Density-matrix bounds for the H₈²⁺ cube as it expands, (6e, 8o)

The 8 protons form a cube with the edge r = 0.8, 1, 1.3, 1.6, 2, 2.5 and 3 Å. At each point H is the Coulomb Hamiltonian of 6 electrons in the 8 natural orbitals of a ¹B₁g CASSCF/cc-pVDZ solution. This finite model is defined by its integrals in double precision, and its lower bounds say nothing about the continuum.

Orbitals at 1 Å (D2h labels):
1 (ag), 2 (b₁u), 3 (b₂u), 4 (b₃u): σ
5 (ag), 6 (b₂g), 7 (b₃g), 8 (b₁u): σ*

E(r) is H's lowest singlet eigenvalue, in millihartree (mEh) from −2.831 hartree. The correlation energy will mean its depth below Φ, the closed-shell determinant of these orbitals with most weight in that state (or the lowest, where none has any). How do the lower bounds hold up along this path, and what do they prove about its shape?

Energy bounds are rounded outwards (lower ones down, upper ones up). The gaps and percentages that follow come from the printed numbers.

⟨H⟩ is linear in the one- and two-electron density matrices (the moments), so its minimum under conditions that every state obeys is a lower bound, here certified in interval arithmetic. The minimizing moments are called the optimum. With annihilators a, occupations n = a†a and their total N, ⟨B†B⟩ ≥ 0 for any linear combination B of monomials aa (D), a†a† (Q) or a†a (G). For aaa (T1) or a†aa (T2), the three-electron terms cancel in ⟨B†B + BB†⟩ ≥ 0. The moments are spin-invariant, and obey the sum rules ⟨X(N − 6)⟩ = ⟨XS_z⟩ = 0 for X = 1 or a†a.

Full CI gives the trial state Ψ (¹B₁g), which is numerically exact, so the gaps below are the lower bounds' own slack.
r | natural occupations | weight of Φ | correlation energy | E ≤
0.8 Å | 1.97 1.97 1.00 1.00 0.02 0.02 0.02 0.00 | < 0.01 | 149 | 311.408
1 Å | 1.96 1.95 1.00 1.00 0.04 0.02 0.02 0.01 | < 0.01 | 163 | −163.19
1.3 Å | 1.92 1.90 1.00 1.00 0.07 0.05 0.05 0.02 | < 0.01 | 187 | −325.38
1.6 Å | 1.86 1.82 1.00 1.00 0.12 0.08 0.08 0.05 | < 0.01 | 216 | −289.00
2 Å | 1.74 1.66 1.00 1.00 0.21 0.15 0.15 0.09 | < 0.01 | 266 | −205.1
2.5 Å | 1.54 1.41 0.98 0.98 0.39 0.29 0.29 0.14 | < 0.01 | 349 | −132.9
3 Å | 1.34 1.16 0.95 0.95 0.55 0.44 0.44 0.18 | < 0.01 | 437 | −99.7
At every point, Φ is a poor reference. It may lie well above the Hartree–Fock determinant, which would make the relative gaps there look smaller.

Lower bounds, with each gap as a share of the correlation energy:
r | DQ | DQG | DQG+T1 | DQG+T1+T2
0.8 Å | −11 (216%) | 276.8 (23%) | 284.2 (18%) | 309.745 (1.1%)
1 Å | −582 (257%) | −204.8 (26%) | −195.2 (20%) | −166.52 (2.0%)
1.3 Å | −932 (324%) | −377.0 (28%) | −364.7 (21%) | −333.15 (4.2%)
1.6 Å | −964 (313%) | −347.5 (27%) | −334.1 (21%) | −303.21 (6.6%)
2 Å | −882 (254%) | −265.6 (23%) | −252.2 (18%) | −226.5 (8.0%)
2.5 Å | −770 (183%) | −185.9 (15%) | −175.1 (12%) | −157.7 (7.1%)
3 Å | −667 (130%) | −141.6 (9.6%) | −136.5 (8.4%) | −125.0 (5.8%)
mean seconds | 0.05 | 0.09 | 0.2 | 0.7

Next is the DQG optimum, uncertified. An eigenvalue is the least value of a condition's mean square over B with coefficients of norm 1 (– if above −10⁻⁵). At every point another singlet is so close that the optimum may resemble a mixture of states.
r | DQG gap | largest difference from Ψ's occupations | T1 eigenvalue | T2 eigenvalue | gap closed by T1
0.8 Å | 34.608 | 0.25 | −0.0090 | −0.012 | 21%
1 Å | 41.61 | 0.29 | −0.016 | −0.020 | 23%
1.3 Å | 51.62 | 0.39 | −0.027 | −0.037 | 24%
1.6 Å | 58.5 | 0.45 | −0.041 | −0.058 | 23%
2 Å | 60.5 | 0.45 | −0.072 | −0.085 | 22%
2.5 Å | 53.0 | 0.28 | −0.11 | −0.12 | 20%
3 Å | 41.9 | 0.14 | −0.12 | −0.16 | 12%

At 0.8 Å, Ψ has the leading weights |22110000⟩ 0.959, |12111000⟩ 0.015, |11120100⟩ 0.0037 (digits are occupations of that point's natural orbitals, in order). The DQG optimum violates T1, for example on orbitals 3, 4 [σ] and 5 [σ*]. For B = a₅↑a₄↑a₃↑ (braces are anticommutators), {B†, B} = n₃↑n₄↑n₅↑ + (1−n₃↑)(1−n₄↑)(1−n₅↑) = 1 − n₃↑ − n₄↑ − n₅↑ + n₃↑n₄↑ + n₃↑n₅↑ + n₄↑n₅↑ has the mean 0.003 in Ψ, but −0.004 in that optimum. Alone, this inequality, the better of two tried, gives E ≥ 277.1, closing 0.9% of the gap.

At 1 Å, Ψ has the leading weights |22110000⟩ 0.933, |12111000⟩ 0.023, |21110001⟩ 0.0065. The DQG optimum violates T2, for example on orbitals 1, 3, 4 [σ] and 6, 7 [σ*]. Take B₁ = a†₄↓a₆↓a₁↑ and B₂ = a†₃↓a₇↓a₁↑.
rounded mean of | Ψ | DQG
{B₁†, B₁} = n₁↑(1−n₄↓)n₆↓ + (1−n₁↑)n₄↓(1−n₆↓) = n₄↓ − n₁↑n₄↓ + n₁↑n₆↓ − n₄↓n₆↓ | 0.011 | 0.007
{B₂†, B₂} = n₁↑(1−n₃↓)n₇↓ + (1−n₁↑)n₃↓(1−n₇↓) | 0.011 | 0.007
{B₁†, B₂} = −[n₁↑ + (1−n₁↑)]a†₃↓a†₆↓a₇↓a₄↓ = −a†₃↓a†₆↓a₇↓a₄↓ | 0.001 | 0.013
In the last column the cross term's size exceeds the Cauchy–Schwarz limit √(0.007×0.007) = 0.007. For B = B₁ − B₂, ⟨B†B + BB†⟩ = 0.007 + 0.007 − 2×0.013 = −0.012, against 0.020 in Ψ. Alone, this 2×2 block gives E ≥ −204.2, closing 1.4% of the gap.

That optimum also violates T1, for example on orbitals 3, 4 [σ] and 5 [σ*]. For B = a₅↑a₄↑a₃↑, {B†, B} = n₃↑n₄↑n₅↑ + (1−n₃↑)(1−n₄↑)(1−n₅↑) = 1 − n₃↑ − n₄↑ − n₅↑ + n₃↑n₄↑ + n₃↑n₅↑ + n₄↑n₅↑ has the mean 0.006 in Ψ, but −0.007 in that optimum. Alone, this inequality gives E ≥ −204.5, closing 0.7% of the gap.

At 2 Å, where the DQG gap is largest in mEh, Ψ has the leading weights |22110000⟩ 0.635, |12111000⟩ 0.075, |21110001⟩ 0.040. The DQG optimum violates T1, for example on orbitals 2, 3, 4 [σ]. Take B₁ = a₄↓a₄↑a₂↑ and B₂ = a₃↓a₃↑a₂↑.
rounded mean of | Ψ | DQG
{B₁†, B₁} = n₂↑n₄↑n₄↓ + (1−n₂↑)(1−n₄↑)(1−n₄↓) = 1 − n₂↑ − n₄↑ − n₄↓ + n₂↑n₄↑ + n₂↑n₄↓ + n₄↑n₄↓ | 0.033 | 0.038
{B₂†, B₂} = n₂↑n₃↑n₃↓ + (1−n₂↑)(1−n₃↑)(1−n₃↓) | 0.033 | 0.038
{B₁†, B₂} = [n₂↑ + (1−n₂↑)]a†₄↑a†₄↓a₃↓a₃↑ = a†₄↑a†₄↓a₃↓a₃↑ | 0.001 | 0.071
In the last column the cross term's size exceeds the Cauchy–Schwarz limit √(0.038×0.038) = 0.038. For B = B₁ − B₂, ⟨B†B + BB†⟩ = 0.038 + 0.038 − 2×0.071 = −0.066, against 0.064 in Ψ. Alone, this 2×2 block gives E ≥ −265.4, closing 0.3% of the gap.

That optimum also violates T2, for example on orbitals 1, 3, 4 [σ] and 6, 7 [σ*]. Take B₁ = a†₃↓a₆↓a₁↑ and B₂ = a†₄↓a₇↓a₁↑.
rounded mean of | Ψ | DQG
{B₁†, B₁} = n₁↑(1−n₃↓)n₆↓ + (1−n₁↑)n₃↓(1−n₆↓) = n₃↓ − n₁↑n₃↓ + n₁↑n₆↓ − n₃↓n₆↓ | 0.088 | 0.002
{B₂†, B₂} = n₁↑(1−n₄↓)n₇↓ + (1−n₁↑)n₄↓(1−n₇↓) | 0.088 | 0.002
{B₁†, B₂} = −[n₁↑ + (1−n₁↑)]a†₄↓a†₆↓a₇↓a₃↓ = −a†₄↓a†₆↓a₇↓a₃↓ | 0.016 | 0.014
In the last column the cross term's size exceeds the Cauchy–Schwarz limit √(0.002×0.002) = 0.002. For B = B₁ − B₂, ⟨B†B + BB†⟩ = 0.002 + 0.002 − 2×0.014 = −0.024, against 0.144 in Ψ. Alone, this 2×2 block gains next to nothing.

One point's lower bound and another's upper bound enclose E(3 Å) − E(1.3 Å), which the trial energies put at 225.68.
conditions | at least | at most | width over that
DQG | −141.6 − (−325.38) = 183.78 | −99.7 − (−377.0) = 277.3 | 41%
DQG+T1 | −136.5 − (−325.38) = 188.88 | −99.7 − (−364.7) = 265 | 34%
DQG+T1+T2 | −125.0 − (−325.38) = 200.38 | −99.7 − (−333.15) = 233.45 | 15%
DQG+T1+T2 proves that 1.3 Å is the lowest of these points in this orbital space, whereas DQG+T1 cannot rule out 1.6 Å.